The two lowest ¹P° levels of Li⁺, with all forces screened at κ = 0.08

Two electrons move in continuous space around a fixed nucleus of charge 3. In atomic units,
H = p₁²/2 + p₂²/2 − 3exp(−0.08r₁)/r₁ − 3exp(−0.08r₂)/r₂ + exp(−0.08r₁₂)/r₁₂.
The ¹P° sector has L = 1, odd parity and symmetry in the positions of 1 and 2. Its continuum starts at E∞, the screened 1s energy of Li²⁺. Enclose its lowest levels E₁ ≤ E₂, relative to the binding energies Bₖ = E∞ − Eₖ, taking the bound on E₃ from a homotopy.

Bounds and the final ranges are rounded outwards (lower ends down, upper ends up), but Ritz values along the path to the nearest. Gaps, shortfalls and margins come from the printed numbers, unless stated otherwise.

The start. Dropping exp(−0.08r₁₂)/r₁₂ leaves H(0), two electrons in −3exp(−0.08r)/r. Counting nodes in interval arithmetic gives −4.26471765 ≤ E∞ ≤ −4.26471764. Every other orbital lies above −0.91, and twice that exceeds E∞, so below E∞ one electron stays in 1s. Screening raises a level by between 0 and 0.24:
orbital | Coulomb | screened ≥ | Coulomb + 0.24
2p | −1.125000 | −0.900244 | −0.885000
3p | −0.500000 | −0.295872 | −0.260000
4p | −0.281250 | −0.102572 | −0.041250
5p | −0.180000 | −0.029620 | 0.060000
6p | −0.125000 | −0.004095 | 0.115000
Adding E∞, the lowest ¹P° levels of H(0) are at least −5.16497 (1s2p), −4.56059 (1s3p), −4.36729 (1s4p), −4.29434 (1s5p) and −4.26882 (1s6p).

The homotopy. H(t) = H(0) + t exp(−0.08r₁₂)/r₁₂ increases with t, so a lower bound on a level holds for all later t. Each step picks a t at which level j is still under the known bound ρ on level j + 1, and bounds level j by Temple's inequality, Eⱼ ≥ ⟨H⟩ − σ²/(ρ − ⟨H⟩), for a function of 129 terms with variance σ². It starts from H(0)'s level 5, and rounds each bound down:
t | known | ⟨H(t)⟩ | σ² | new
0.74 | E₅ ≥ −4.26882 | −4.269993 | 1.045e-6 | E₄ ≥ −4.27089
1 | E₄ ≥ −4.27089 | −4.286395 | 4.00e-6 | E₃ ≥ −4.28666
So the index falls from 5 to 3, and that level's Ritz value at t = 1 is −4.28640.

The lowest Ritz values along the path, in the homotopy's space of 129 terms:
t | E₁ | E₂ | E₃ | E₄
0 | −5.16496 | −4.56058 | −4.36728 | −4.29433
0.25 | −4.99973 | −4.49914 | −4.34112 | −4.28381
0.5 | −4.85326 | −4.44522 | −4.31896 | −4.27565
0.75 | −4.72467 | −4.39872 | −4.30075 | −4.26980
1 | −4.61310 | −4.35948 | −4.28640 | −4.26615

Temple and Lehmann. Take the bound on E₃ as ρ = −4.28666. No level lies between E₂ and ρ, so (H − E₂)(H + 4.28666) ≥ 0. Any ψ with ⟨H⟩ < −4.28666 and variance σ² then gives E₂ ≥ ⟨H⟩ − σ²/(−4.28666 − ⟨H⟩). Temple's bound uses the second Rayleigh–Ritz function, and Lehmann's the function that maximizes the right-hand side, among
ψ = [w₂P(Ω) + w₁P(Ω − 2)] exp(−3r₁ − 0.87r₂) + w₂P(Ω − 2) exp(−4.5r₁ − 4.5r₂) + (1 ↔ 2),
where wⱼ = xⱼ + iyⱼ, and each P(n) is any polynomial of degree n in r₁, r₂, r₁₂ (absent for n < 0). The table gives the Ritz upper bound, that function's variance, the two lower bounds, and the gap from Lehmann to Ritz.
Ω | terms | Ritz | σ² | Temple | Lehmann | gap/B₂ | seconds
1 | 4 | −4.298648 | 0.1007 | −12.7 | −4.66 | 3.8 | 0.04
2 | 12 | −4.352397 | 0.0154 | −4.59 | −4.47 | 1.2 | 0.1
3 | 28 | −4.358397 | 0.00562 | −4.437 | −4.383 | 0.26 | 0.3
4 | 55 | −4.359367 | 7.66e-4 | −4.370 | −4.3629 | 0.037 | 0.5
5 | 96 | −4.359469 | 1.48e-4 | −4.3616 | −4.35994 | 0.0050 | 1
6 | 154 | −4.359481 | 1.26e-5 | −4.35966 | −4.359525 | 4.6e-4 | 3
Interval arithmetic certifies −4.359525 ≤ E₂ ≤ −4.359481, and the upper bound gives the scale B₂ ≈ 0.09476.

A certificate of 9 terms:
ψ = (1 + 0.053r₁₂ − 0.16r₁r₂ + 0.16r₁r₁₂ − 0.0077r₁₂² − 0.037r₂³ + 0.021r₁r₂² − 0.022r₁r₁₂²) w₂ exp(−3r₁ − 0.87r₂) + (1.1r₁₂) w₂ exp(−4.5r₁ − 4.5r₂) + (1 ↔ 2)
has ⟨H⟩ ≈ −4.3580 and σ² ≈ 0.00376. Subtracting 0.00376/0.07134 gives E₂ ≥ −4.411, which is 0.54 B₂ short of the upper bound. Refitting without each term in turn, with unrounded coefficients, multiplies the shortfall by 3.0, 1.1, 1.3, 1.3, 1.1, 6.1, 1.2, 1.2, 1.2.

Uncertified moments of three trial functions for E₂, where a cusp is the mean logarithmic slope of ψ at contact:
function | Ritz, Ω = 2 | Lehmann, Ω = 2 | Ritz, Ω = 6
⟨r₁⟩ = ⟨r₂⟩ | 3.141 | 3.221 | 3.637
⟨r₁₂⟩ | 5.807 | 5.964 | 6.796
⟨1/r₁₂⟩ | 0.2381 | 0.2066 | 0.2048
cusp in r₁ (Kato's value: −3) | −3.009 | −3.002 | −3.000

Level 1. The lower bound on E₂, rounded down, now serves as ρ = −4.36, with
ψ = [w₂P(Ω) + w₁P(Ω − 2)] exp(−3r₁ − 1.7r₂) + w₂P(Ω − 2) exp(−4.5r₁ − 4.5r₂) + (1 ↔ 2).
Ω | terms | Ritz | σ² | Temple | Lehmann | gap/B₁ | seconds
0 | 1 | −4.33 | 0.758 | – | – | – | 0.02
1 | 4 | −4.568 | 0.122 | −5.16 | −4.93 | 1.0 | 0.04
2 | 12 | −4.606 | 0.0341 | −4.75 | −4.627 | 0.060 | 0.2
3 | 28 | −4.6123 | 0.00680 | −4.640 | −4.6148 | 0.0072 | 0.3
4 | 55 | −4.61303 | 8.97e-4 | −4.6166 | −4.61329 | 7.5e-4 | 0.5
5 | 96 | −4.613097 | 9.98e-5 | −4.61350 | −4.613124 | 7.7e-5 | 1
6 | 154 | −4.6131027 | 9.12e-6 | −4.613139 | −4.6131050 | 6.6e-6 | 5
Up to Ω = 0 the Ritz value exceeds −4.36, so no lower bound is given. At Ω = 2, by the unrounded values, Lehmann gives up about 0.0054 in ⟨H⟩ to cut σ² from 0.0341 to 0.00611. So −4.6131050 ≤ E₁ ≤ −4.6131027, and the upper bound gives the scale B₁ ≈ 0.3484.

A certificate of 8 terms:
ψ = (1 + 0.74r₂ + 0.46r₁₂ − 0.25r₁r₂ + 0.25r₁r₁₂ − 0.15r₁₂² + 0.23r₂³ + 0.02r₁₂³) w₂ exp(−3r₁ − 1.7r₂) + (1 ↔ 2)
has ⟨H⟩ ≈ −4.61108 and σ² ≈ 0.003017. Subtracting 0.003017/0.25108 gives E₁ ≥ −4.6231, which is 0.029 B₁ short of the upper bound. Refitted without each term in turn, the shortfall grows by factors of 18, 6.3, 4.7, 2.7, 2.7, 1.9, 20, 1.3.

What mattered for E₁. With the space at Ω = 5 restricted in one way at a time, the unrounded bounds lie this far from the unrounded Ritz value at Ω = 6, in units of B₁:
restriction | terms | Ritz above | Lehmann below
full space | 96 | 1.5e-5 | 5.8e-5
without exp(−4.5r₁ − 4.5r₂) | 76 | 4.9e-5 | 4.0e-4
no r₁₂ in P | 41 | 0.0085 | 0.16
even powers of r₁₂ in P | 60 | 0.0010 | 0.11
P linear in r₁₂ | 68 | 1.8e-4 | 0.020
P quadratic in r₁₂ | 84 | 2.0e-5 | 0.0012
only the factor w₂ | 76 | 2.2e-5 | 7.4e-5

What the starting level buys:
start at t = 0 | steps in t | E₃ ≥ | margin over E₂'s upper bound, in B₂
E₃ ≥ −4.36729 | none | −4.36729 | too low
E₄ ≥ −4.29434 | 0.82 | −4.29839 | 0.64
E₅ ≥ −4.26882 | 0.74, 1 | −4.28666 | 0.77

What follows. One unit of energy is about 27.211 eV, and the approximate values come from the lower ends. The last 2 columns show how far each lower bound falls short of the best upper one, divided by that level's scale.
k | Bₖ | ≈ Bₖ in eV | H(0) | Lehmann
1 | 0.3483850 to 0.3483874 | 9.48 | 1.6 | 6.6e-6
2 | 0.094763 to 0.094808 | 2.58 | 2.1 | 4.6e-4
The third ¹P° level is bound by at most 0.022.